15 neutrons in the 0k17/2 shell with an attraction in J = 14 pairs alone: bounds on the lowest I = 21/2 level

15 neutrons occupy one j = 17/2 orbit, a finite basis of 18 states. In MeV,
H = −n₁₄,
where n_J counts the pairs of angular momentum J = 0, 2, …, 16. The lowest level thus has as many J = 14 pairs as its quantum numbers permit. Bound E, the lowest of the three levels with total spin I = 21/2.

Bounds are rounded outwards (lower ones down, upper ones up), and the certificate's collected terms down. Gaps and percentages come from the printed numbers.

⟨H⟩ depends only on the mean n_J ≥ 0, so minimizing it under any conditions that every state obeys bounds E from below. There are 15·14/2 = 105 pairs, so E ≥ 105·(−1) = −105. Written as a sum over pairs, I² fixes X = 6 n₂ + 20 n₄ + 42 n₆ + 72 n₈ + 110 n₁₀ + 156 n₁₂ + 210 n₁₄ + 272 n₁₆ at I(I + 1) + 15·13·j(j + 1) = 483/4 + 62985/4 = 15867. These sum rules give −75.56, at n₀ ≈ 29.44 and n₁₄ ≈ 75.56.

The square of the rank-k multipole operator (k = 2, …, 17) can't be negative. Recoupled into pairs, it is G_k = 15 + 2 Σ R_k(J) n_J ≥ 0, with R_k(J) = −18{17/2 17/2 J; 17/2 17/2 k} (a 6j symbol). The three holes form pairs too. In a channel of w = 2J + 1 states, reordering the operators counts h_J = n_J + w(1 − 2·15/18) ≥ 0 of them, so n₀ ≥ 2/3, n₂ ≥ 10/3, n₄ ≥ 6, n₆ ≥ 26/3, n₈ ≥ 34/3, n₁₀ ≥ 14, n₁₂ ≥ 50/3, n₁₄ ≥ 58/3 and n₁₆ ≥ 22. With v particles unpaired (the seniority), the quasi-spin Casimir gives n₀ = (15 − v)(5 − v)/36. Only v = 3 occurs here, so n₀ = 2/3.

Of these 26 inequalities the minimum violates 15. Each step imposes the violated one that raises the bound most. Only the closest runners-up are named, and bounds come from the unrounded minima.
1. Imposing n₁₆ ≥ 22 gives E ≥ −47.07, at n₀ ≈ 35.94, n₁₄ ≈ 47.06 and n₁₆ = 22. In its place, G₉ (which was −97) would give −59.73, G₃ (which was −105) would give −61.07 and n₁₂ ≥ 50/3 would give −63.18.
2. Imposing n₁₂ ≥ 50/3 gives E ≥ −34.69, at n₀ ≈ 31.65, n₁₂ = 50/3, n₁₄ ≈ 34.68 and n₁₆ = 22. In its place, G₃ (which was −104) would give −34.71, n₁₀ ≥ 14 would give −39.73 and G₁₇ (which was −57) would give −40.08.
3. G₃ = 15 − (9044 n₀ + 7091 n₂ + 3241 n₄ − 994 n₆ − 3766 n₈ − 3595 n₁₀ − 329 n₁₂ + 3640 n₁₄ + 1904 n₁₆)/4522 is −84.3 there. Imposing G₃ ≥ 0 gives E ≥ −25.45, at n₆ ≈ 33.48, n₈ ≈ 7.41, n₁₂ = 50/3, n₁₄ ≈ 25.44 and n₁₆ = 22. In its place, n₁₀ ≥ 14 would give −27.35.
4. Imposing n₁₀ ≥ 14 gives E ≥ −22.08, at n₄ ≈ 7.43, n₆ ≈ 22.83, n₁₀ = 14, n₁₂ = 50/3, n₁₄ ≈ 22.07 and n₁₆ = 22. In its place, G₄ (which was −21) would give −23.04.
5. Imposing n₈ ≥ 34/3 gives E ≥ −21.16, at n₄ ≈ 15.86, n₆ ≈ 3.99, n₈ = 34/3, n₁₀ = 14, n₁₂ = 50/3, n₁₄ ≈ 21.15 and n₁₆ = 22. In its place, G₉ (which was −15) would give −21.49.
6. Imposing n₆ ≥ 26/3 gives E ≥ −21.00, at n₂ ≈ 5.164, n₄ ≈ 6.176, n₆ = 26/3, n₈ = 34/3, n₁₀ = 14, n₁₂ = 50/3, n₁₄ ≈ 20.993 and n₁₆ = 22. In its place, G₈ (which was −9.2) would give −21.05.
7. Imposing n₀ ≥ 2/3 gives E ≥ −20.99, at n₀ = 2/3, n₂ ≈ 4.16, n₄ ≈ 6.52, n₆ = 26/3, n₈ = 34/3, n₁₀ = 14, n₁₂ = 50/3, n₁₄ ≈ 20.99 and n₁₆ = 22. In its place, G₁₀ (which was −0.42) would give −21.00.
Now all 26 hold. For a certificate, subtract the conditions with rounded multipliers, collect terms, and give all 105 pairs the lowest coefficient:
H ≥ H − 1.29087 h₁₆ − 0.642557 h₁₂ − 0.0858896 G₃ − 0.340253 h₁₀ − 0.138521 h₈ − 0.0344736 h₆ − 0.0057551 h₀ + 0.00522327 (X − 15867)
≥ −38.42150 + 0.16602 n₀ + 0.16602 n₂ + 0.16602 n₄ + 0.16602 n₆ + 0.16602 n₈ + 0.16602 n₁₀ + 0.16602 n₁₂ + 0.16602 n₁₄ + 0.16602 n₁₆
≥ −38.42150 + 105·0.16602 ≥ −20.99.
Leaving out one group at a time, the linear program falls to −25.06 without the hole pairs and to −21.03 without the odd-rank G_k, and can spare seniority or the even-rank G_k.

Trial states in this sector bound E from above. One of greatest G₂, with n_J ≈ 0.67, 3.80, 6.26, 9.13, 11.99, 14.13, 16.68, 19.34, 22.99, gives E ≤ −19.34. The best I = 21/2 vector in 19 determinants (40 ms), with n_J ≈ 0.67, 3.87, 6.24, 8.69, 11.49, 14.72, 16.91, 20.40, 22.00, gives E ≤ −20.40. The best vector's excess of 0.59 MeV over −20.99 comes from the certificate's terms (multiplier times value in the unrounded state), led by 0.340253·0.724 for h₁₀ (42%), 0.642557·0.246 for h₁₂ (27%), 0.0858896·1.84 for G₃ (27%) and 0.138521·0.152 for h₈ (4%).

For O of the form a†a†a† (T1) or a†a†a (T2), the three-body terms of O†O + OO† ≥ 0 cancel, which leaves 46 matrix conditions on the n_J, of size ≤ 9. Step 7 violates four, above all T2 at rank 15/2. With all 46, a minimum (uncertified) has n_J ≈ 0.67, 3.85, 6.67, 8.87, 11.33, 14.00, 16.67, 20.94, 22.00.
conditions | E ≥ | gap | time
sum rules | −75.56 | 11032% | <1 ms
linear program | −20.99 | 118% | 4 ms
+ T1 | −20.99 | 118% | 30 ms
+ T2 | −20.95 | 110% | 0.1 s
Gaps to the upper bound are shares of the 0.50 MeV of binding below −19.90, the mean energy of all states. So −20.95 ≤ E ≤ −20.40 MeV, with the lower bound from the T2 row, whose own certificate isn't printed.

Adding ⟨H⟩ ≤ −20.4 and extremizing each n_J encloses its mean in the true lowest state.
J | linear program | + T1, T2
0 | 0.66 to 0.67 | 0.66 to 0.67
2 | 3.33 to 4.68 | 3.33 to 4.57
4 | 6.00 to 7.54 | 6.00 to 7.52
6 | 8.66 to 10.35 | 8.66 to 10.35
8 | 11.33 to 13.27 | 11.33 to 13.27
10 | 14.00 to 15.23 | 14.00 to 15.23
12 | 16.66 to 17.52 | 16.66 to 17.52
14 | 20.40 to 20.99 | 20.40 to 20.95
16 | 22.00 to 22.46 | 22.00 to 22.44